Boundary terms in a cluster bound for the Kondo lattice model on the three-leg ladder at n = 8/9

Spin-½ electrons move on an infinite one-dimensional lattice with sites A, B and C in each cell. Each site i also has a localized spin ½, labelled i′. Each cell's bonds, with the far end's cell offset in brackets, are of three types:
  α (legs): A–A(1), C–C(1), with t = 1
  β (legs): B–B(1), with t = 1
  γ (rungs): A–B, B–C, with t = 1.5
Coordination numbers are 3 for A and C, and 4 for B.

  H = −Σ_bonds t T_ij + Σ_sites J_K S_i·S_i′,

with T_ij = Σ_σ (c†_iσ c_jσ + h.c.), n_i = n_i↑ + n_i↓ and S_i the spin at i. Here J_K = 3. There are n = 8/9 electrons per site, or 8/3 per cell, and e is the ground-state energy per site.

Take the cluster A0 A1 B1 B2, with sites numbered 1 to 4 in that order. Sites are named by position, so B1 is site B of cell 1. Which equalities between the means of equivalent operators raise its lower bound on e most, once the weights of H's own terms are optimized?

Bounds are rounded outwards (lower ones down, upper ones up). Gaps and percentages come from the printed numbers.

Averaging a ground state over the lattice's symmetries keeps its energy and gives equivalent terms equal means. The equivalent sites are A ~ C. So if a cluster operator h has the same total coefficient, for each type of term, as one cell of H − μ Σ n_i, then 3e − (8/3)μ = ⟨h⟩, which is at least the lowest level λ of h over all sectors of particle number and Sᶻ. Each bound has its own best μ, and a cluster's means refer to a mixture of the lowest states of h with the right density. The cluster has the bonds α 12, β 34, γ 23. Equal weights give
  h = −2 T_12 − T_34 − 3 T_23 + 3(S_1·S_1′ + S_2·S_2′) + 1.5(S_3·S_3′ + S_4·S_4′) − μ[(n_1 + n_2) + 0.5(n_3 + n_4)],
and e ≥ −3.4506 at μ ≈ −1.61. The largest sector has 346 states. Some of the means that should agree are (uncertified)
  S_1·S_1′ −0.588, S_2·S_2′ −0.216;
  S_3·S_3′ −0.175, S_4·S_4′ −0.508;
  n_1 0.899, n_2 0.879;
  n_3 0.998, n_4 0.778.
The optimized weights, at μ = −1.08, round to
  h = −2 T_12 − T_34 − 3 T_23 + 0.45 S_1·S_1′ + 5.55 S_2·S_2′ + 2.75 S_3·S_3′ + 0.25 S_4·S_4′ + 0.38 n_1 + 1.78 n_2 + 0.91 n_3 + 0.17 n_4.
With 0, 1, 2, … electrons the lowest levels are about 0.00, −4.90, −6.61, −6.747, −6.751, −6.17, −5.08, −1.39, 6.48. The proved minimum gives e ≥ [−6.7506 − 1.08 × 8/3]/3 = −3.2102. A separate certificate, not shown, has less rounded coefficients, and its own minimum over all particle numbers gives −3.2097.

Upper bounds come from trial states. Uncorrelated sites, filled at random so as to minimize just the on-site terms, have energy −2. A Fermi sea among frozen local spins (hardly any net spin) gives e ≤ −1.9852. Matrix-product states of bond dimension 16, 40 and 100 give e ≤ −2.5712, −2.6375 and −2.6632. A gap is the distance from a lower bound to −2.6632, relative to the energy −2 + 2.6632 = 0.6632 gained over the uncorrelated sites.

If operators F and G are equivalent in the lattice, a multiple of F − G may be added to h, and the best one forces ⟨F⟩ = ⟨G⟩. We write X_ij = Σ_σ (c†_iσ c_jσ + h.c.) n_i,−σ, Y_ij = Σ_σ (c†_iσ c_jσ + h.c.)(n_i,−σ − n_j,−σ)² and S_ij = ½ c†_i σ c_j + h.c. (σ being the Pauli matrices). For the five types of operator whose means disagree most, among simple ones on up to three orbitals, imposing just the most violated relation gives
  S_4′·S_34 − S_3′·S_34, with mean 0.205: e ≥ −3.1938;
  T_13 − T_24, with mean 0.160: e ≥ −3.2059;
  S_1′·S_12 − S_2′·S_12, with mean 0.146: e ≥ −3.1967;
  X_43 − X_34, with mean 0.116: e ≥ −3.1999;
  X_12 − X_21, with mean 0.090: e ≥ −3.1987.
Each step below makes such trials and keeps the best, reoptimizing all coefficients. An arrow is a translation, and ~ another symmetry.
step | F | G | their sites | ⟨F⟩, ⟨G⟩ before | both after | lower bound | its rise as a share of the starting gap
1 | S_4′·S_34 | S_3′·S_34 | B2 B1 ~ B1 B2 | 0.036, −0.169 | −0.048 | −3.1938 | 2.9%
2 | S_1′·S_12 | S_2′·S_12 | A0 A1 ~ A1 A0 | 0.023, −0.165 | −0.042 | −3.1753 | 3.4%
3 | T_13 | T_24 | A0 B1 → A1 B2 | 0.291, 0.080 | 0.172 | −3.1686 | 1.2%
4 | S_3′·S_4 | S_3·S_4′ | B1 B2 ~ B1 B2 | 0.114, 0.043 | 0.066 | −3.1627 | 1.1%
5 | n_2 S_1′·S_2′ | n_1 S_1′·S_2′ | A1 A0 ~ A0 A1 | −0.241, −0.312 | −0.237 | −3.1572 | 1.0%
6 | S_2·S_4′ | S_1·S_3′ | A1 B2 → A0 B1 | −0.015, −0.085 | −0.029 | −3.1550 | 0.4%
7 | n_3 S_3′·S_4′ | n_4 S_3′·S_4′ | B1 B2 ~ B2 B1 | −0.280, −0.351 | −0.218 | −3.1535 | 0.3%
8 | S_1′·S_3 | S_2′·S_4 | A0 B1 → A1 B2 | −0.026, −0.060 | −0.031 | −3.1530 | 0.1%
9 | n_1 S_3·S_3′ | n_2 S_4·S_4′ | A0 B1 → A1 B2 | −0.269, −0.282 | −0.275 | −3.1525 | 0.1%
10 | Y_24 | Y_13 | A1 B2 → A0 B1 | 0.071, 0.046 | 0.058 | −3.1520 | 0.1%
11 | n_4 S_3·S_3′ | n_3 S_4·S_4′ | B2 B1 ~ B1 B2 | −0.242, −0.264 | −0.260 | −3.1513 | 0.1%
12 | n_2 S_2′·S_4 | n_1 S_1′·S_3 | A1 B2 → A0 B1 | −0.031, −0.044 | −0.034 | −3.1505 | 0.1%

Optimizing the weights of H's terms imposes 4 relations and gives −3.2097. Whole families (on any orbitals, primed or not), with d_i = n_i↑ n_i↓ and P_ij = c†_i↑ c†_i↓ c_j↓ c_j↑ + h.c., add to that:
family | more relations | lower bound | share of that gap closed
+ n_k S_i·S_j | 12 | −3.1662 | 8.0%
+ d_k S_i·S_j | 12 | −3.1706 | 7.2%
+ S_k·S_ij | 4 | −3.1746 | 6.4%
+ X_ij | 4 | −3.1836 | 4.8%
+ n_i d_j | 4 | −3.1981 | 2.1%
+ S_i·S_j | 6 | −3.2057 | 0.7%
+ T_ij | 1 | −3.2059 | 0.7%
+ Y_ij | 1 | −3.2081 | 0.3%
+ d_i | 2 | −3.2089 | 0.1%
+ n_i n_j | 1 | −3.2091 | 0.1%
+ d_i d_j | 1 | −3.2092 | 0.1%
+ the families on up to two orbitals together | 21 | −3.1740 | 6.5%
+ the families on up to three orbitals together | 49 | −3.1479 | 11%
The first eight families' largest mismatches at the optimized weights are n_3 S_3′·S_4′ −0.224 against n_4 S_3′·S_4′ −0.314; d_3 S_3′·S_4′ −0.045 against d_4 S_3′·S_4′ −0.087; S_4′·S_34 0.036 against S_3′·S_34 −0.169; X_43 0.491 against X_34 0.375; n_4 d_3 0.071 against n_3 d_4 0.046; S_2·S_4′ −0.034 against S_1·S_3′ −0.090; T_13 0.244 against T_24 0.084; Y_13 0.081 against Y_24 0.022.
The family P_ij, with one relation, gains next to nothing alone and has no row. The last row took 2 s from a warm start, and the twelve chosen relations reach 96% of its gain over their starting point.

The gap 0.4847 of the best bound splits among the terms of H by the difference of their uncertified means:
term | coefficient per site | mean in the bound | in the best trial state | part of the gap
S_i·S_i′ on A and C | 2 | −0.348 | −0.574 | −0.452
S_i·S_i′ on B | 1 | −0.317 | −0.456 | −0.139
T_ij on α bonds | −2/3 | 1.032 | 0.392 | 0.427
T_ij on β bonds | −1/3 | 1.055 | 0.378 | 0.226
T_ij on γ bonds | −1 | 1.095 | 0.672 | 0.423

Result: −3.1479 ≤ e ≤ −2.6632, a gap of 73%. The lower bound comes from adding the families on up to three orbitals together, by a separate certificate that is not shown.